Onsager's bound for 44 line charges in a round harmonic trap

44 classical line charges (or point vortices) move in a plane: 4 of kind A (charge q = 3, stiffness s = 1), 20 of kind B (charge q = 1, stiffness s = 3) and 20 of kind C (charge q = 3, stiffness s = 6). A pair at distance r has the energy −qq′ ln r, and the trap gives each particle qsρ²/2, where ρ is its distance from the centre. Enclose the lowest energy E₀.

Bounds are rounded outwards (lower ones down, upper ones up). Percentage gaps come from the printed bounds.

Onsager's idea is to smear each charge over a disc of radius a. By Newton's theorem that can only lower the repulsions, and it adds the self-energy q²(1/8 − ½ ln a). The result is a charged fluid, whose energy is convex in its density, so it can't lie below the fluid's equilibrium.

The fluid. A layer that encloses the charge y balances at ρ² = y/s, and adds (y/2)(1 − ln(y/s)) per unit charge, whose integral is y²(3/8 − ¼ ln(y/s)). Stiffer kinds lie inside, with empty gaps between them.
kind | y | ρ | energy
C | 0 to 60 | 0 to 3.162 | −722.3
B | 60 to 80 | 4.472 to 5.164 | −1507.3
A | 80 to 92 | 8.944 to 9.592 | −1782.9
The total is −4012.5.

Smearing also raises a particle's trap energy by (1/4)qsa². The two costs are least at a² = q/s, when the disc has the fluid's density, and then total q²(3/8 − ½ ln a). The table uses the unrounded a.
kind | a | cost each | cost in all
A | 1.7321 | 0.90312 | 3.6
B | 0.5774 | 0.64965 | 13.0
C | 0.7071 | 4.93458 | 98.7
Subtracting 115.3 gives E₀ ≥ −4127.8.

The best of 300 numerical descents gives −4127.8 ≤ E₀ ≤ −4106.6. Its particles lie at these ρ:
kind | fluid | crystal | 2a | median distance to the nearest particle of any kind
A | 8.94–9.59 | 4 at 9.19 | 3.46 | 4.56
B | 4.47–5.16 | 20 at 4.78–4.85 | 1.15 | 1.40
C | 0.00–3.16 | 1 at 0.0002, 7 at 1.41–1.42, 12 at 2.57–2.62 | 1.41 | 1.23

Overlapping discs account for 0.6% of the gap (uncertified, from unrounded values): 33 CC pairs within 1.41, the closest at 1.21. The rest is the smeared crystal's energy above the fluid's. Relative to Σq² = 236, the gap is 9.0%. Other shapes, each at its best size, do no better:
smearing | lower bound | gap
hollow rings | −4139.2 | 14%
Gaussian clouds | −4132.4 | 11%
discs of one radius, 0.739 | −4136.7 | 13%